Weighted clusters for the transverse-field Ising ferromagnet on a modulated body-centred cubic lattice, J = (−0.4, −1, −0.5, −1), h = 4

Spins 1/2 with Pauli matrices X, Y, Z sit on an infinite body-centred cubic lattice with a periodic pattern of couplings. Its 3D cell has four sites (A1, A2, B1, B2), and B1(−1,−1,−1) is B1 shifted by (−1,−1,−1) cells. Each cell's 16 bonds form four classes of equivalent bonds:
class 1, J₁ = −0.4: A1–B1, A1–B1(−1,−1,−1), A2–B2, A2–B2(0,1,0) (making chains)
class 2, J₂ = −1: B1–B2, B1–B2(0,1,0), B1–B2(0,0,−1), B1–B2(1,1,0) (making a connected net)
class 3, J₃ = −0.5: A1–B1(−1,0,0), A1–B1(−1,−1,0), A2–B2(−1,0,0), A2–B2(0,1,1) (making chains)
class 4, J₄ = −1: A1–A2, A1–A2(0,0,−1), A1–A2(0,−1,−1), A1–A2(−1,−1,−1) (making a connected net)
At these couplings classes 2 and 4 are also equivalent to each other, but only symmetries that keep each class are used.
H = Σ J ZᵢZⱼ − h Σ Xᵢ counts each bond once, with h = 4. Bound the ground-state energy per site, e.

Bounds are rounded outwards (lower ones down, upper ones up). Unless stated otherwise, gaps and percentages come from the printed numbers.

Let z₁, z₂, z₃, z₄ be the means of ⟨ZZ⟩ over each class and x(A), x(B) those of ⟨X⟩ over each letter's sites. Then e = −0.4 z₁ − z₂ − 0.5 z₃ − z₄ − 2x(A) − 2x(B). A site's X term anticommutes with its half of its bonds, of norm 2.9 at an A site and 2.9 at a B site. Their squares add, so e ≥ −(1/2)√(4² + 2.9²) − (1/2)√(4² + 2.9²) ≥ −4.9407.

Any state bounds e from above. These repeat a unit along the given cell vectors, perhaps with commuting or disjoint gates on top, so that interval arithmetic can evaluate them on the infinite lattice.
optimized unit | repeated by | e ≤
four unentangled spins | (1,0,0) (0,1,0) (0,0,1) | −4.2793
four spins with 16 commuting gates exp(−iθSᶻSᶻ), one a bond, in local axes | (1,0,0) (0,1,0) (0,0,1) | −4.3073
one 16-site cluster | (1,2,2) (1,2,0) (1,0,0) | −4.2931
one 16-site cluster joined by four 4-site gates | (1,2,2) (1,2,0) (1,0,0) | −4.3026

For Anderson's cluster bound, spread one cell's total couplings, −1.6 for z₁, −4 for z₂, −2 for z₃, −4 for z₄, −8 for x(A) and −8 for x(B), over the matching terms in a cluster, to make an operator W. Averaged over its symmetry copies, ⟨W⟩ = 4e in the ground state, so e ≥ λ/4 for its lowest eigenvalue λ. The weights can be tuned, and other terms added with weights that cancel over equivalent places, since neither changes that average. These are five of 38 clusters tried with tuned weights, each the best trade-off of bound and simplicity in its size range, except IV, picked as a weaker contrast:
I, a class-3 bond with four of its 14 neighbours: A1, B1(−1,0,0), A2, A2(−1,−1,−1), B2(0,1,0), B2(−1,0,−1)
II, a class-3 bond with six of its 14 neighbours: A1, B1(−1,0,0), B2(−1,0,0), A2(0,−1,−1), A2, A2(−1,−1,−1), B2(0,1,0), B2(−1,0,−1)
III, a class-3 bond with nine of its 14 neighbours: A1, B1(−1,0,0), A2(0,0,−1), B2(−1,0,0), A2, A2(−1,−1,−1), B2(0,1,0), B2(−1,0,−1), A2(0,−1,−1), A1(−1,0,0), A1(0,1,1)
IV, a square with six of its 22 neighbours and one further site: A1, A2(0,0,−1), A1(0,1,0), B1(−1,0,0), B2(−1,0,0), B2(−1,1,0), A2(−1,0,0), B2(0,1,0), B2(−1,0,−1), B1(−1,1,0), B1(−1,−1,0)
V, a class-3 bond with eleven of its 14 neighbours: A1, B1(−1,0,0), A2(0,0,−1), B2(−1,0,0), A2, A2(−1,−1,−1), B2(0,1,0), B2(−1,0,−1), A2(0,−1,−1), A1(−1,0,0), A1(0,1,1), B1, B1(−1,−1,−1)

The table has certified lower bounds on e, with the number of free weights in brackets. The gap is from a row's best bound to the best trial state's energy, relative to that energy's magnitude, 4.3073.
cluster | sites | bonds by class | equal weights | tuned weights | added pair terms | added three-site terms | gap | seconds
I | 6 | 2+2+1+2 | −4.5819 | −4.5070 (2) | −4.5070 (5) | none free | 4.6% | 0.2
II | 8 | 2+3+3+3 | −4.5236 | −4.4394 (7) | −4.4347 (16) | −4.4346 (23) | 3.0% | 0.5
III | 11 | 4+3+5+6 | −4.4958 | −4.3829 (13) | −4.3720 (48) | not run | 1.5% | 5
IV | 11 | 2+6+6+2 | −4.5453 | −4.4428 (9) | −4.4382 (23) | −4.4380 (51) | 3.0% | 4
V | 13 | 6+5+5+6 | −4.5044 | −4.3666 (16) | −4.3539 (67) | not run | 1.1% | 49
On V, tuned weights close 70% of the gap from −4.5044 and added pair terms 6.4%.

Number the sites of II from 1 to 8. Each row's terms share its weight evenly.
for | terms | equal weight | mean in a ground state of that W | tuned weight
z₁ | 5–7, 6–8 | −1.6 | 0.376 | −1.6
z₂ | 2–3 | −4/3 | 0.498 | −1.1
z₂ | 2–7, 2–8 | −8/3 | 0.461 | −2.9
z₃ | 1–2 | −2/3 | 0.471 | −1.7
z₃ | 3–5, 3–6 | −4/3 | 0.393 | −0.3
z₄ | 1–4 | −4/3 | 0.387 | −1
z₄ | 1–5, 1–6 | −8/3 | 0.487 | −3
x(A) | 1 | −2 | 0.720 | −4.5
x(A) | 4 | −2 | 0.915 | −0.3
x(A) | 5, 6 | −4 | 0.809 | −3.2
x(B) | 2 | −2 | 0.709 | −4.6
x(B) | 3 | −2 | 0.810 | −0.7
x(B) | 7, 8 | −4 | 0.850 | −2.7
Equal weights let x(A) be 0.720 on site 1 but 0.915 on the equivalent site 4. Tuning gives these two terms the weights −4.5 and −0.30, and both means become 0.812 in a mixture of the tuned W's lowest states. With these rounded weights, interval Cholesky factorization proves W ≥ −17.7579, so e ≥ −4.4395. The table's −4.4394 comes from a separate certificate, with the weights tuned to seven decimals.

That optimum still tells apart operators that the lattice makes equivalent. Added terms equalize the sets (a) and (b) in turn, each the best of up to four tried, using two of the nine further free weights.
set | added terms | mean just before its turn | weight
(a) | Y₁Y₂ | −0.117 | −0.7
(a) | Y₃Y₅, Y₃Y₆ | −0.088 | 0.7
(b) | Y₁Y₄ | −0.142 | 0.4
(b) | Y₁Y₅, Y₁Y₆ | −0.160 | −0.4
The 13 earlier weights are now −1.6, −1.2, −2.8, −2.6, 0.6, −0.4, −3.6, −5.1, 0, −2.9, −5.1, −0.2, −2.7. With this rounding, W ≥ −17.7438, so e ≥ −4.4360, a gain of 0.0035. With unrounded weights, the two steps bring 70% and 30% of the gain. The table's −4.4347 comes from a separate certificate, with all 16 free weights tuned to seven decimals.

The best lower bound is the table's entry for V with added pair terms, whose certificate isn't printed. So −4.3539 ≤ e ≤ −4.3073, which is 0.0280 to 0.0746 below the unentangled state's −4.2793. Quantum Monte Carlo on 864 sites at temperature 1/10 gives an uncertified −4.3097 ± 0.0017, 95% of the way from the lower bound to the upper.
uncertified mean | optimum of cluster V | best trial state | difference × coefficient in e
z₁ | 0.3940 | 0.4827 | −0.0355
z₂ | 0.4371 | 0.4998 | −0.0627
z₃ | 0.4161 | 0.4853 | −0.0346
z₄ | 0.4258 | 0.4998 | −0.0740
x(A) | 0.7826 | 0.7180 | 0.1292
x(B) | 0.7800 | 0.7180 | 0.1240
The last column adds up to 0.0464, which differs from cluster V's gap of 0.0466 owing to rounding.

Retuning cluster III, without added terms, at other values of h gives these bounds, beside some of its uncertified means:
h | e ≥ | x(A) | x(B)
1 | −2.9865 | 0.17 | 0.17
2 | −3.2489 | 0.35 | 0.35
3 | −3.7012 | 0.56 | 0.56
5 | −5.2477 | 0.92 | 0.90
6 | −6.1841 | 0.96 | 0.95
8 | −8.1233 | 0.98 | 0.98
Used as a trial state at another h, the original ground state has energy e + (−0.5 x(A) − 0.5 x(B))(h − 4), which can't be below that row's bound. Since e ≤ −4.3073, h = 6 gives 0.5 x(A) + 0.5 x(B) ≤ (−6.1841 + 4.3073)/(−2) ≤ 0.939 and h = 3 gives 0.5 x(A) + 0.5 x(B) ≥ (−3.7012 + 4.3073)/1 ≥ 0.606.